A moment bootstrap for the extended Hubbard model on the Laves graph at n = 3/4

Spin-½ electrons move on an infinite three-dimensional lattice with sites A, B, C and D in each cell. Each cell's bonds, with the far end's cell offset in brackets, are A–B, A–C, A–D, B–C(1,0,0), C–D(0,1,0), D–B(0,0,1). Each site has three bonds.

  H = Σ_bonds [−t T_ij + V n_i n_j] + Σ_sites U d_i,

with T_ij = Σ_σ (c†_iσ c_jσ + h.c.), n_i = n_i↑ + n_i↓ and d_i = n_i↑ n_i↓. Here t = 1, V = 1 and U = 6. There are n = 3/4 electrons per site, or 3 per cell, and e is the ground-state energy per site. Which families of operators raise the lower bound on e most?

Bounds on e are rounded outwards (lower ones down, upper ones up). Gaps and percentages come from the rounded bounds.

For any operators O_a, the matrix ⟨O_a† O_b⟩ is positive semidefinite. The expectation values (moments) of a ground state averaged over the symmetries of H obey this. So the least energy of all symmetric moments that do, and that have the given density, is a lower bound, which a sum of squares certifies. Sites are named by position, so B100 is site B of cell (1,0,0). The equation of motion
  [c↑(A000), H] = 6 n↓(A000) c↑(A000) − [c↑(B000) + c↑(C000) + c↑(D000)] + [n(B000) + n(C000) + n(D000)] c↑(A000)
suggests which O to try.

Positive density matrices on single bonds, kept throughout, give e ≥ −1.1712. At that optimum the amplitudes g = ⟨c†_i↑ c_j↑⟩ around a site have Σg² = 3 × 0.3675² ≈ 0.405, above Pauli's limit ⟨n↑⟩(1 − ⟨n↑⟩) = 0.375 × 0.625 ≈ 0.234. Operators are taken from windows: those of radius 0 to 3, counted in bonds, around the sites A000 B000 hold 2, 6, 14 and 30 sites. Taking as O every c_i and c†_i in the largest window gives −0.6650. That optimum has Σg² = 3 × 0.2433² ≈ 0.178. The site is empty, spin up, spin down or doubly occupied with probabilities 0.265, 0.360, 0.360 and 0.015, for which Cauchy–Schwarz allows 0.360(√0.265 + √0.015)² ≈ 0.146, so no state has these moments. Adding b_iσ = (2n_i,−σ − 1)c_iσ gives −0.4443. With windows of radius 0, 1, 2 and 3 this bound is −1.1712, −0.5142, −0.4638 and −0.4443.

Upper bounds come from trial states. Uncorrelated sites, filled at random so as to minimize just the on-site terms, have energy 0.84375. A Hartree–Fock state in a doubled cell (local spins up to 0.35, hardly any net spin, densities that differ by up to 0.23 on equivalent sites) gives e ≤ 0.0078. Separate rods holding 5/6 of the bonds, in matrix-product states of bond dimension 120, give e ≤ 0.0006. A gap is the distance from a lower bound to 0.0006, relative to the energy 0.84375 − 0.0006 ≈ 0.8432 gained over the uncorrelated sites.

Each round now tries every remaining family and keeps the best. One-site operators fill the window of radius 3, and the others that of radius 2, which has 13 bonds. Here a pair i, j is a bond; a triple i, j, k is any three connected sites; l is two bonds from i; ñ_i = n_i − 1; S is the spin. Adjoints and all spin components are included. The 4-site ρ is the density matrix of the sites A000 B000 C000 D000. A ground state also has ⟨[H, O]⟩ = 0, which is tried for number-conserving O of low degree whose equation needs no new moments. Trials above a size limit were skipped. Each entry is the rise of the rounded lower bound, in percent of the distance 0.4449 from −0.4443 to the upper bound, and 0 stands for anything under 0.05.
family | new moments at first | round 1 | round 2 | round 3 | round 4 | round 5
{n_i, n_i², S_i, c†_i c_j} | 238 | 0.2 | 0 | 0.8 | 0.1 | 0
{c_i c_i, c_i c_j} | 76 | 0 | 0 | 0 | 0 | 0
ñ_i c_j | 140 | 20.4 | kept | kept | kept | kept
S_i c_j | 176 | 6.2 | 9.3 | kept | kept | kept
c†_i c_j c_j | 140 | 0 | 3.2 | 2.1 | 0.9 | 0.4
ñ_i ñ_j | 13 | 0 | 0 | 0 | 0 | 0
S_i b_j | 176 | 0.3 | 1.3 | 2.2 | 1.8 | kept
c†_i c_j c_k | 1179 | 1.3 | not tried | not tried | not tried | not tried
ñ_i ñ_j c_k | 482 | 0 | 1.6 | 1.2 | 1.2 | not tried
c_i c_l | 48 | 0 | 0 | 0 | 0 | 0
ñ_i c_l | 239 | 0.4 | 2.2 | 3.4 | 1.0 | 0.9
S_i c_l | 304 | 2.4 | 3.4 | 2.1 | 1.8 | not tried
4-site ρ | 195 | 18.4 | 3.6 | 3.7 | kept | kept
⟨[H, O]⟩ = 0 | 0 | no equations | 0 | 0 | 0 | 0
Once ñ_i c_j is in, the gain from c†_i c_j c_j grows from 0% to 3.2%. Most of what 4-site ρ offered in round 1 is also supplied by ñ_i c_j. Most of what ñ_i c_l offered in round 3 is also supplied by 4-site ρ.

In the ladder each row adds to those above it. The last columns are some uncertified means at one optimum. Sums and limits use their unrounded values.
added | moments | largest matrix | seconds for this solve alone | lower bound | gap | d_i | T_ij | n_i n_j | S_i·S_j | Σg² | its Cauchy–Schwarz limit
bonds only | 10 | 4 | <0.1 | −1.1712 | 139% | 0.095 | 1.470 | 0.311 | −0.233 | 0.405 | 0.224
c_i | 37 | 30 | <0.1 | −0.6650 | 79% | 0.015 | 0.973 | 0.470 | −0.353 | 0.178 | 0.146
b_i | 99 | 60 | 0.1 | −0.4443 | 53% | 0.052 | 0.901 | 0.395 | −0.181 | 0.152 | 0.196
ñ_i c_j | 239 | 86 | 0.3 | −0.3536 | 42% | 0.036 | 0.824 | 0.444 | −0.215 | 0.127 | 0.178
S_i c_j | 471 | 112 | 0.9 | −0.3122 | 37% | 0.047 | 0.831 | 0.434 | −0.150 | 0.130 | 0.191
4-site ρ | 650 | 112 | 2 | −0.2959 | 35% | 0.049 | 0.847 | 0.455 | −0.152 | 0.135 | 0.192
S_i b_j | 986 | 138 | 4 | −0.2877 | 34% | 0.051 | 0.852 | 0.454 | −0.150 | 0.136 | 0.195
ñ_i c_l | 1453 | 174 | 9 | −0.2836 | 34% | 0.050 | 0.846 | 0.457 | −0.150 | 0.134 | 0.193
A spin with three neighbours has Σ_j S_i·S_j ≥ −1.25. In the row 'c_i', a site holds a spin with probability 0.720, which allows −0.900, yet the sum is −1.058. The later rows respect this to 0.01.

From the bound −0.2836 after round 5, leaving out c_i costs 0.0893; b_i costs 0.0604; S_i c_j costs 0.0266; ñ_i c_j costs 0.0257; S_i b_j costs 0.0078; ñ_i c_l costs 0.0041; 4-site ρ costs 0.0035.

The gap 0.2842 of the best bound splits among the terms of H by the difference of their uncertified means:
term | coefficient per site | mean in the bound | in the best trial state | part of the gap
d_i | 6 | 0.0499 | 0.0419 | −0.048
T_ij | −1.5 | 0.8460 | 0.6631 | 0.274
n_i n_j | 1.5 | 0.4571 | 0.4957 | 0.058

Result: −0.2836 ≤ e ≤ 0.0006, a gap of 34%.